Casimir bounds for Cu₁₄ as a ring of 14 with second-neighbour bonds

All 14 sites are Cu²⁺ (s = 1/2). H = Σ J Sᵢ·Sⱼ over 28 bonds (model values, cm⁻¹):
J = 100 on 1–3, 1–13, 2–4, 2–14, 3–5, 4–6, 5–7, 6–8, 7–9, 8–10, 9–11, 10–12, 11–13, 12–14
J = 60 on 1–2, 1–14, 2–3, 3–4, 4–5, 5–6, 6–7, 7–8, 8–9, 9–10, 10–11, 11–12, 12–13, 13–14
Bound E₀, the lowest of its 16,384 energies, by splitting H into solvable pieces.

Bounds are rounded outwards (lower ones down, upper ones up). Gaps, the slack and its shares come from the printed numbers.

If H is a sum of pieces, E₀ is at least the sum of their lowest eigenvalues. S(A) sums the spins on the sites A, so S(A)² = Σ s(s+1) + 2Σ Sᵢ·Sⱼ. Two such spins of sizes a and b, coupled to c (written a ⊗ b → c), have S(A)·S(B) = [c(c+1) − a(a+1) − b(b+1)]/2. Images are under the 28 symmetries generated by (2 14)(3 13)(4 12)(5 11)(6 10)(7 9) and (1 2 3 4 5 6 7 8 9 10 11 12 13 14).

Minimizing each bond, E₀ ≥ −14×60×(1/2)×(1/2 + 1) − 14×100×(1/2)×(1/2 + 1) = −1680. That would need S₁·S(2,3,13,14) = −4×0.75 = −3, below its minimum −1.5.

A star is a site with some of its neighbours. A linear program shares the couplings among stars:
  10 S₁·S(2,3,13,14) ≥ −10×(1/2)×(2 + 1) = −15 [14 images]
  20 S₁·S(2,3,13) ≥ −20×(1/2)×(3/2 + 1) = −25 [28 images]
Pairs in several pieces get their full J: 2×20 + 2×10 = 60 on 1–2; 4×20 + 2×10 = 100 on 1–3 (and pairs equivalent by symmetry). So E₀ ≥ −14×15 − 28×25 = −910. No weights do better: ⟨Sᵢ·Sⱼ⟩ = −0.25 on 1–2; −0.5 on 1–3 (and images) obeys all such inequalities at this energy. But it makes S(1,2,3)² = 2.25 + 2×(−2×0.25 − 0.5) = 0.25, below its minimum 0.75.

Adding triangles:
  35 S₁·S(3,13) ≥ −35×(1/2)×(1 + 1) = −35 [14 images]
  15 S(1,2,3)² ≥ 15×(1/2)×(3/2) = 11.25 [14 images]
Pairs in several pieces get their full J: 2×30 = 60 on 1–2; 2×35 + 30 = 100 on 1–3 (and pairs equivalent by symmetry). Subtract the squares' s(s+1) terms, 630×0.75 = 472.5. So E₀ ≥ −14×35 + 14×11.25 − 472.5 = −805. Bicliques such as S(1,2)·S(3,14) gain nothing.

S(A)², S(B)² and S(A)·S(B) commute, so mixed pieces are solvable too, bonded or not:
  −(24/7) S₁·S(2,4,5,12,14) + (4/7) S(2,4,5,12,14)² is least at 1/2 ⊗ 3/2 → 2: −(24/7)×(3/4) + (4/7)×(15/4) = −3/7 [28 images]
  −(8/7) S(1,8)·S(2,4,5,7) − (2/7) S(1,8)² + (4/7) S(2,4,5,7)² is least at 1 ⊗ 1 → 2: −(8/7)×1 − (2/7)×2 + (4/7)×2 = −4/7 [14 images]
  (208/7) S₁·S(2,3,13,14) + (26/7) S(2,3,13,14)² is least at 1/2 ⊗ 2 → 3/2: (208/7)×(−3/2) + (26/7)×6 = −156/7 [14 images]
  −(6/7) S(1,3)·S(4,6,8) + (3/14) S(1,3)² + (2/7) S(4,6,8)² is least at 1 ⊗ 3/2 → 5/2: −(6/7)×(3/2) + (3/14)×2 + (2/7)×(15/4) = 3/14 [28 images]
  (73/7) S₁·S(3,13) − 2 S(3,13)² is least at 1/2 ⊗ 1 → 1/2: (73/7)×(−1) − 2×2 = −101/7 [14 images]
Pairs in several pieces get their full J: 2×208/7 + 2×52/7 + 3×8/7 − 2×6/7 − 2×8/7 − 4×24/7 = 60 on 1–2; 2×208/7 + 2×73/7 + 52/7 + 8×8/7 + 4×4/7 + 2×3/7 = 100 on 1–3; 2×52/7 + 4×8/7 − 4×6/7 − 2×8/7 − 4×24/7 = 0 on 1–4; 52/7 + 4×8/7 + 2×4/7 − 2×8/7 − 2×24/7 − 4 = 0 on 1–5; 3×8/7 − 4×6/7 = 0 on 1–6; 2×8/7 − 2×8/7 = 0 on 1–7; 4×8/7 − 2×4/7 − 4×6/7 = 0 on 1–8 (and pairs equivalent by symmetry). Subtract the squares' s(s+1) terms, 292×(3/4) = 219. So E₀ ≥ −28×3/7 − 14×4/7 − 14×156/7 + 28×3/14 − 14×101/7 − 219 = −747.

Any state's mean energy bounds E₀ from above. A collinear state with 2, 3, 6, 7, 10, 13 down frustrates 1–14, 2–3, 4–5, 6–7, 8–9, 9–11, 11–12, 12–14 and gives −12×25 − 8×15 + 6×15 + 2×25 = −280. In a coupled state Sᵢ acts as gᵢS(A) (projection theorem), with g = 1 at first. Joining A to B adds the energy K times the product S(A)·S(B), where K = Σ J gᵢgⱼ over the bonds between them:
  Align S(1,11) to 1: g = 1/2.
  Align S(2,12) to 1: g = 1/2.
  S(1,11) with S₁₃, 1 ⊗ 1/2 → 1/2: product (0.75 − 2 − 0.75)/2 = −1, K = 2×100×(1/2) = 100, energy −100; g scales by (2 − 1)/0.75 = 4/3 and −1/3.
  S(1,11,13) with S₇, 1/2 ⊗ 1/2 → 1: product (2 − 0.75 − 0.75)/2 = 0.25, K = 0, energy 0; g scales by 1/2 and 1/2.
  S(2,12) with S₁₄, 1 ⊗ 1/2 → 1/2: product (0.75 − 2 − 0.75)/2 = −1, K = 2×100×(1/2) = 100, energy −100; g scales by (2 − 1)/0.75 = 4/3 and −1/3.
  S(1,7,11,13) with S₉, 1 ⊗ 1/2 → 1/2: product (0.75 − 2 − 0.75)/2 = −1, K = 100×(1/2) + 100×(1/3) = 250/3, energy −250/3; g scales by (2 − 1)/0.75 = 4/3 and −1/3.
  S₃ with S₅, 1/2 ⊗ 1/2 → 0: product (0 − 0.75 − 0.75)/2 = −0.75, K = 100, energy −75.
  S₈ with S₁₀, 1/2 ⊗ 1/2 → 0: product (0 − 0.75 − 0.75)/2 = −0.75, K = 100, energy −75.
  S(2,12,14) with S₆, 1/2 ⊗ 1/2 → 1: product (2 − 0.75 − 0.75)/2 = 0.25, K = 0, energy 0; g scales by 1/2 and 1/2.
  S(2,6,12,14) with S₄, 1 ⊗ 1/2 → 1/2: product (0.75 − 2 − 0.75)/2 = −1, K = 100×(1/3) + 100×(1/2) = 250/3, energy −250/3; g scales by (2 − 1)/0.75 = 4/3 and −1/3.
  S(1,7,9,11,13) with S(2,4,6,12,14), 1/2 ⊗ 1/2 → 0: product (0 − 0.75 − 0.75)/2 = −0.75, K = 2×60×(4/9)×(4/9) + 2×60×(−2/9)×(4/9) + 60×(2/3)×(2/3) + 60×(−2/9)×(−2/9) = 1120/27, energy −280/9.
So E₀ ≤ −2×100 − 2×250/3 − 2×75 − 280/9 = −4930/9, with S = 0.

method | certified E₀ | relative gap to −632.15
28 bonds | ≥ −1680.00 | 166%
+ 154 stars | ≥ −910.00 | 44%
+ 14 triangles | ≥ −805.00 | 27%
+ 14 bicliques | ≥ −805.00 | 27%
98 pieces as above | ≥ −747.00 | 18%
SDP, ⟨O†O⟩ ≥ 0 for O linear in the spins (7 moments, <0.1 s) | ≥ −1086.21 | 72%
SDP, O quadratic (145 moments, 0.3 s) | ≥ −650.84 | 3.0%
collinear | ≤ −280.00 | 56%
coupled | ≤ −547.77 | 13%
diagonalization (blocks ≤ 1001, 0.8 s) | −632.16 to −632.15 | 0

Uncertified ⟨Sᵢ·Sⱼ⟩, averaged over images, in the ground state (coupled state in brackets): −0.094 (−0.037) on 1–2, −0.395 (−0.369) on 1–3. The last split's slack, −632.15 + 747 = 114.85, divides among its pieces by how far their means in that state (from unrounded correlations) exceed their minima:
piece | mean | minimum | share with images
(73/7) S₁·S(3,13) − 2 S(3,13)² | −11.74 | −101/7 | 33%
(208/7) S₁·S(2,3,13,14) + (26/7) S(2,3,13,14)² | −19.63 | −156/7 | 32%
−(24/7) S₁·S(2,4,5,12,14) + (4/7) S(2,4,5,12,14)² | 0.47 | −3/7 | 22%
−(8/7) S(1,8)·S(2,4,5,7) − (2/7) S(1,8)² + (4/7) S(2,4,5,7)² | 0.07 | −4/7 | 8%
−(6/7) S(1,3)·S(4,6,8) + (3/14) S(1,3)² + (2/7) S(4,6,8)² | 0.43 | 3/14 | 5%

Diagonalization finds S = 0 for the ground state. It puts other total spins, led by 1, above −591.77, so at least 40.38 cm⁻¹ higher.